From D towards DQG, one inequality at a time: HPP⁺, (6e, 5o)

The model geometry is linear, with these bond lengths in Å: P1–P2 1.87; P2–H 1.42. H is the Coulomb Hamiltonian of 6 electrons in the 5 natural orbitals of a ¹A₁ CASSCF/cc-pVDZ solution, with 12 inner orbitals (8 a₁, 2 b₁, 2 b₂) kept full. This finite model is defined by its integrals in double precision, and its lower bounds say nothing about the continuum.

Orbitals (C2v labels; main atomic weights):
1 (a₁): σ on P1; P1 3s 64%, P1 3p 24%
2 (b₁), 3 (b₂): π(P1–P2); P2 3p 55%, P1 3p 43%
4 (b₁), 5 (b₂): π*(P1–P2); P1 3p 55%, P2 3p 44%

The determinant Φ with occupations |22200⟩ lies at −681.6960 hartree. E is H's lowest singlet eigenvalue, in millihartree (mEh) from there, and −E will be called the correlation energy. Starting from the D lower bound, how much does each short violated inequality of type Q or G buy?

Energy bounds are rounded outwards (lower ones down, upper ones up). The gaps and percentages that follow come from the printed numbers.

⟨H⟩ is linear in the one- and two-electron density matrices (the moments), so its minimum under conditions that every state obeys is a lower bound, here certified in interval arithmetic. The minimizing moments are called the optimum. With annihilators a, occupations n = a†a and their total N, ⟨B†B⟩ ≥ 0 for any linear combination B of monomials aa (D), a†a† (Q) or a†a (G). The moments are spin-invariant, and obey the sum rules ⟨X(N − 6)⟩ = ⟨XS_z⟩ = 0 for X = 1 or a†a.

Full CI (18 ¹A₁ functions) gives a state Ψ with the leading weights |22200⟩ 0.907, |21111⟩ 0.029, |20220⟩ 0.026, |22002⟩ 0.026, |02220⟩ 0.0036, |02202⟩ 0.0036 and occupations 1.985, 1.912, 1.912, 0.096, 0.096. Ψ proves E ≤ −66.94 and is numerically exact, so a lower bound's gap to that is its own slack. D gives E ≥ −1034.6, a gap of 1446% of the correlation energy, and DQG gives E ≥ −70.67 (5.6%, in 0.04 s). Each step below finds a few monomials that expose a violation in the last optimum, imposes the condition on all their combinations (a small block of its matrix), and minimizes again. Progress is given as a share of the way from D to DQG. Moments are uncertified, and those of the D optimum include the occupations 3.000, 1.138, 1.140, 0.361, 0.361.

Step 1. The optimum violates Q on orbital 1 [σ on P1]. For B = a†₁↑a†₁↓, B†B = (1−n₁↑)(1−n₁↓) = 1 − n₁↑ − n₁↓ + n₁↑n₁↓ has the mean 0.008 in Ψ, but −2.000 in that optimum. Then E ≥ −563.3, up by 471.3, and 49% of the way.

Step 2. The optimum violates G on orbitals 2, 3 [π(P1–P2)]. Take B₁ = a†₂↑a₃↓ and B₂ = a†₃↑a₂↓.
rounded mean of | Ψ | after step 1
B₁†B₁ = (1−n₂↑)n₃↓ = n₃↓ − n₂↑n₃↓ | 0.030 | −0.212
B₂†B₂ = n₂↓(1−n₃↑) = n₂↓ − n₂↓n₃↑ | 0.030 | −0.212
B₁†B₂ = a†₃↓a₂↑a†₃↑a₂↓ = −a†₃↑a†₃↓a₂↓a₂↑ | −0.006 | 0.522
The last column's −0.212 for B₁ is already impossible, and the cross term makes it worse. For B = B₁ − B₂, ⟨B†B⟩ = −0.212 − 0.212 − 2×0.522 = −1.468, against 0.072 in Ψ. Then E ≥ −554.3, up by 9.0, and 50% of the way.

Step 3. The optimum violates G on orbitals 1 [σ on P1] and 3 [π(P1–P2)]. Take B₁ = a†₃↑a₁↓ and B₂ = a†₁↑a₃↓.
rounded mean of | Ψ | after step 2
B₁†B₁ = n₁↓(1−n₃↑) = n₁↓ − n₁↓n₃↑ | 0.044 | 0.229
B₂†B₂ = (1−n₁↑)n₃↓ = n₃↓ − n₁↑n₃↓ | 0.008 | −0.177
B₁†B₂ = a†₁↓a₃↑a†₁↑a₃↓ = −a†₁↑a†₁↓a₃↓a₃↑ | −0.011 | 0.632
The last column's −0.177 for B₂ is already impossible, and the cross term makes it worse. For B = B₁ − B₂, ⟨B†B⟩ = 0.229 − 0.177 − 2×0.632 = −1.212, against 0.074 in Ψ. Then E ≥ −553.7, up by 0.6, and 50% of the way.

Step 4. The optimum violates Q on orbitals 1 [σ on P1] and 2 [π(P1–P2)]. Take B₁ = a†₂↑a†₂↓ and B₂ = a†₁↑a†₁↓.
rounded mean of | Ψ | after step 3
B₁†B₁ = (1−n₂↑)(1−n₂↓) = 1 − n₂↑ − n₂↓ + n₂↑n₂↓ | 0.030 | 0.358
B₂†B₂ = (1−n₁↑)(1−n₁↓) = 1 − n₁↑ − n₁↓ + n₁↑n₁↓ | 0.008 | 0.000
B₁†B₂ = a₂↓a₂↑a†₁↑a†₁↓ = a†₁↑a†₁↓a₂↓a₂↑ | 0.011 | −0.969
In the last column B₂ has a mean square of about zero, which by Cauchy–Schwarz leaves no room for such a cross term. For B = B₁ + B₂, ⟨B†B⟩ = 0.358 + 0.000 − 2×0.969 = −1.580, against 0.060 in Ψ. Then E ≥ −550.5, up by 3.2, and 50% of the way.

Step 5. The optimum violates G on orbitals 1 [σ on P1] and 2 [π(P1–P2)]. For B = a†₁↑a₂↓, B†B = (1−n₁↑)n₂↓ = n₂↓ − n₁↑n₂↓ has the mean 0.008 in Ψ, but −0.636 in that optimum. Then E ≥ −547.6, up by 2.9, and 51% of the way.

Step 6. The optimum violates G on orbital 2 [π(P1–P2)]. For B = a†₂↑a₂↓, B†B = (1−n₂↑)n₂↓ = n₂↓ − n₂↑n₂↓ has the mean 0.015 in Ψ, but −0.439 in that optimum. Then E ≥ −547.5, up by 0.1, and 51% of the way.

Step 7. The optimum violates G on orbitals 1 [σ on P1], 2 [π(P1–P2)] and 4 [π*(P1–P2)]. Take B₁ = a†₁↑a₄↓ and B₂ = a†₁↑a₂↓.
rounded mean of | Ψ | after step 6
B₁†B₁ = (1−n₁↑)n₄↓ = n₄↓ − n₁↑n₄↓ | 0.004 | 0.028
B₂†B₂ = (1−n₁↑)n₂↓ = n₂↓ − n₁↑n₂↓ | 0.008 | 0.000
B₁†B₂ = (1 − n₁↑)a†₄↓a₂↓ | 0.000 | −0.253
In the last column B₂ has a mean square of about zero, which by Cauchy–Schwarz leaves no room for such a cross term. For B = B₁ + B₂, ⟨B†B⟩ = 0.028 + 0.000 − 2×0.253 = −0.478, against 0.012 in Ψ. Then E ≥ −538.6, up by 8.9, and 51% of the way.

Step 8. The optimum violates G on orbitals 1 [σ on P1], 3 [π(P1–P2)] and 5 [π*(P1–P2)]. Take B₁ = a†₁↑a₅↓ and B₂ = a†₁↑a₃↓.
rounded mean of | Ψ | after step 7
B₁†B₁ = (1−n₁↑)n₅↓ = n₅↓ − n₁↑n₅↓ | 0.004 | 0.055
B₂†B₂ = (1−n₁↑)n₃↓ = n₃↓ − n₁↑n₃↓ | 0.008 | 0.000
B₁†B₂ = (1 − n₁↑)a†₅↓a₃↓ | 0.000 | −0.395
In the last column B₂ has a mean square of about zero, which by Cauchy–Schwarz leaves no room for such a cross term. For B = B₁ + B₂, ⟨B†B⟩ = 0.055 + 0.000 − 2×0.395 = −0.735, against 0.012 in Ψ. Then E ≥ −498.7, up by 39.9, and 56% of the way.

Step 9. The optimum violates Q on orbitals 2, 3 [π(P1–P2)]. Take B₁ = a†₂↑a†₃↓ and B₂ = a†₂↓a†₃↑.
rounded mean of | Ψ | after step 8
B₁†B₁ = (1−n₂↑)(1−n₃↓) = 1 − n₂↑ − n₃↓ + n₂↑n₃↓ | 0.015 | −0.037
B₂†B₂ = (1−n₂↓)(1−n₃↑) = 1 − n₂↓ − n₃↑ + n₂↓n₃↑ | 0.015 | −0.037
B₁†B₂ = a₃↓a₂↑a†₂↓a†₃↑ = a†₂↓a†₃↑a₃↓a₂↑ | −0.009 | 0.554
The last column's −0.037 for B₁ is already impossible, and the cross term makes it worse. For B = B₁ − B₂, ⟨B†B⟩ = −0.037 − 0.037 − 2×0.554 = −1.182, against 0.048 in Ψ. Then E ≥ −490.4, up by 8.3, and 56% of the way.

Step 10. The optimum violates G on orbitals 2, 3 [π(P1–P2)] and 4, 5 [π*(P1–P2)]. Take B₁ = a†₅↑a₂↓ and B₂ = a†₃↑a₄↓.
rounded mean of | Ψ | after step 9
B₁†B₁ = n₂↓(1−n₅↑) = n₂↓ − n₂↓n₅↑ | 0.921 | 0.564
B₂†B₂ = (1−n₃↑)n₄↓ = n₄↓ − n₃↑n₄↓ | 0.013 | 0.080
B₁†B₂ = a†₂↓a₅↑a†₃↑a₄↓ = −a†₂↓a†₃↑a₅↑a₄↓ | 0.098 | 0.531
In the last column the cross term's size exceeds the Cauchy–Schwarz limit √(0.564×0.080) = 0.212. For B = B₁ − B₂, ⟨B†B⟩ = 0.564 + 0.080 − 2×0.531 = −0.418, against 0.738 in Ψ. Then E ≥ −485.3, up by 5.1, and 57% of the way.

Some later steps, taken in the same way:
step | type | the block's lowest eigenvalue | E ≥ | of the way | gap over −E
15 | G | −0.22 | −426.5 | 63% | 537%
20 | Q | −0.26 | −377.3 | 68% | 464%
30 | G | −0.13 | −205.4 | 86% | 207%
40 | G | −0.047 | −174.4 | 89% | 161%

At step 10, withdrawing the block of step 1, 2, 3, 4, 5, 6, 7, 8, 9 or 10 would cost under 0.1, 17.9, 4.2, 4.3, under 0.1, 0.1, 53.9, 51.4, 3.5 or 5.1 mEh. After step 40, the whole matrices still have an eigenvalue of −0.085 in Q and −0.39 in G.